Sturmian bounds for Be₂HeH₄¹³⁺ as a piece of the body-centred cubic lattice

Nuclei 1–7, of charges 1, 4, 1, 2, 1, 4, 1, are fixed at (0,2,2), (1,1,1), (2,0,0), (2,0,2), (2,2,2), (3,1,1) and (4,2,2), in units of 0.6/√3. An electron in ℝ³, at distances r₁, …, r₇ from them, has H = −½Δ − 1/r₁ − 4/r₂ − 1/r₃ − 2/r₄ − 1/r₅ − 4/r₆ − 1/r₇ in atomic units. We enclose its ground energy E.

Bounds are rounded outwards (lower ones down, upper ones up), and the ratios Mv/v up for E's lower bound and down for its upper one. Gaps and percentages of −E come from the printed bounds.

The point group Cs makes the sites within {1,7} and {2,6} equivalent. The table gives the distances Rᵢⱼ, the potential of the other charges Zⱼ, and ⟨H⟩ (rounded up) in each nucleus's own 1s orbital. Distances, overlaps and matrices are shown rounded, but used unrounded.
site | to 1 | to 2 | to 3 | to 4 | to 5 | to 6 | to 7 | Σ Zⱼ/Rᵢⱼ | 1s energy
1 | 0 | 0.6 | 1.2 | 0.980 | 0.693 | 1.15 | 1.39 | 15.2 | −10.2
2 | 0.6 | 0 | 0.6 | 0.6 | 0.6 | 0.693 | 1.15 | 15.0 | −22.6
3 | 1.2 | 0.6 | 0 | 0.693 | 0.980 | 0.6 | 1.2 | 18.9 | −11.1
4 | 0.980 | 0.6 | 0.693 | 0 | 0.693 | 0.6 | 0.980 | 18.3 | −17.0
5 | 0.693 | 0.6 | 0.980 | 0.693 | 0 | 0.6 | 0.693 | 20.1 | −11.4
Site 2 gives E ≤ −22.6, and merging all 14 units of charge gives E ≥ −98.

In the inner product of −½Δ + k²/2, k/rᵢ = Σₙ Pᵢₙ/n, where Pᵢₙ projects on the n² Sturmians of shell n about site i (hydrogen orbitals, all with exponent k). So H ≥ −k²/2 exactly when K = Σ ZᵢPᵢₙ/n is at most k (Birman–Schwinger). Past shell N, replacing 1/n by 1/(N+1) raises K and gives a lower bound on E, while replacing it by 0 gives an upper bound. As Σₙ Pᵢₙ = 1, either leaves a finite matrix.

For N = 1, K ≤ 7 + ½Σ ZᵢPᵢ₁, and that sum's nonzero eigenvalues are those of Mᵢⱼ = S(Rᵢⱼ)Zⱼ, with the overlap S(R) = (1+kR)e^(−kR). For a positive v, the top one lies between the least and greatest (Mv)ᵢ/vᵢ (Collatz–Wielandt). At k = 9.2, S(0.6) = 0.026, S(0.693) = 0.013, S(0.980) = 0.0012 and the rest are under 0.0005. Here are M, with its columns summed over equivalent sites, and a v:
M | 1,7 | 2,6 | 3 | 4 | 5 | v | Mv/v
1 | 1.000 | 0.106 | <0.001 | 0.002 | 0.013 | 1 | 1.121
2 | 0.026 | 4.050 | 0.026 | 0.052 | 0.026 | 1 | 4.182
3 | <0.001 | 0.209 | 1 | 0.025 | 0.001 | 1 | 1.236
4 | 0.002 | 0.209 | 0.013 | 2 | 0.013 | 1 | 2.237
5 | 0.025 | 0.209 | 0.001 | 0.025 | 1 | 1 | 1.261
So K ≤ 7 + 4.182/2 ≤ 9.2, and E ≥ −42.32.
For the upper bound, K ≥ Σ ZᵢPᵢ₁. At k = 4.9, S(0.6) = 0.208, S(0.693) = 0.147, S(0.980) = 0.048, S(1.15) = 0.024, S(1.2) = 0.019 and S(1.39) = 0.0088. Here are M, with its columns summed over equivalent sites, and a v:
M | 1,7 | 2,6 | 3 | 4 | 5 | v | Mv/v
1 | 1.009 | 0.928 | 0.019 | 0.095 | 0.147 | 1 | 5.079
2 | 0.232 | 4.590 | 0.208 | 0.417 | 0.208 | 4 | 4.960
3 | 0.038 | 1.666 | 1 | 0.295 | 0.048 | 1 | 8.341
4 | 0.095 | 1.666 | 0.147 | 2 | 0.147 | 2 | 5.527
5 | 0.295 | 1.666 | 0.048 | 0.295 | 1 | 1 | 8.597
So K reaches 4.960 ≥ 4.9, and E ≤ −12.005.

More shells, with k tuned, give these bounds in interval arithmetic. Only functions invariant under Cs are needed, as the ground state is positive.
N | functions | tail 14/(N+1) | lower | upper | gap/(−E) | time
1 | 5 | 7 | −40.9 | −12.5 | 114% | 30 ms
2 | 22 | 14/3 | −28.8 | −18.2 | 43% | 20 ms
3 | 58 | 7/2 | −26.1 | −22.4 | 15% | 20 ms
4 | 120 | 14/5 | −25.5 | −24.0 | 6.0% | 40 ms
6 | 350 | 2 | −25.12 | −24.72 | 1.6% | 0.1 s
8 | 768 | 14/9 | −25.04 | −24.85 | 0.76% | 0.5 s
11 | 1870 | 7/6 | −24.997 | −24.921 | 0.30% | 3.5 s
From N = 6 to 11 the gap falls like N^−2.7. The upper bound passes site 2's −22.6 by N = 4. An uncertified Ritz calculation in 382 Gaussians gives −24.968.

A cut only misprices the weight beyond it. Here, uncertified, are the N = 11 trial state's weights ⟨Pᵢₙ⟩ in percent, the Gaussians' ⟨1/rᵢ⟩ = −∂E/∂Zᵢ, and the same derivative of the N = 2 lower bound.
site | n=1 | 2 | 3 | 4 | 5 | 6 | n>6 | ⟨1/rᵢ⟩ | at N=2
1 | 0.8 | 7.3 | 23.9 | 31.8 | 18.9 | 7.2 | 10.1 | 1.23 | 2.20
2 | 37.3 | 27.5 | 20.6 | 8.7 | 2.0 | 1.3 | 2.6 | 2.85 | 4.33
3 | 5.4 | 26.9 | 42.6 | 17.0 | 2.4 | 1.8 | 3.9 | 1.78 | 2.35
4 | 10.9 | 32.6 | 37.9 | 10.6 | 2.4 | 1.7 | 3.9 | 2.02 | 2.46
5 | 6.9 | 29.9 | 41.5 | 13.8 | 2.3 | 1.7 | 3.9 | 1.87 | 2.37
So ⟨−½Δ⟩ ≈ −24.97 + 2×1.23 + 8×2.85 + 1.78 + 2×2.02 + 1.87 ≈ 8.0. Cutting only some sites from 8 shells to 2 drops the lower bound from −25.04 to −25.98 for {2,6} (3.8% of −E), −25.91 for {1,7} (3.5%), −25.31 for {4} (1.1%), −25.19 for {3} (0.60%) and −25.18 for {5} (0.56%).

Multiplying every length by t, at N = 8, with the nuclear repulsion U ≥ 112.8/t:
t | E | gap/(−E) | E + U at least
0.25 | [−56.927, −56.883] | 0.077% | 394
0.5 | [−39.183, −39.106] | 0.20% | 186
0.75 | [−30.33, −30.20] | 0.43% | 120
1 | [−25.04, −24.85] | 0.76% | 87.7
1.25 | [−21.56, −21.29] | 1.3% | 68.6
1.5 | [−19.16, −18.76] | 2.1% | 56.0
2 | [−16.24, −15.43] | 5.2% | 40.1
E rises with t (Lieb–Simon), so each row's lower bound holds out to the next, starting from −98 at t = 0. That keeps E + U above Be³⁺'s −8 for all t ≤ 2.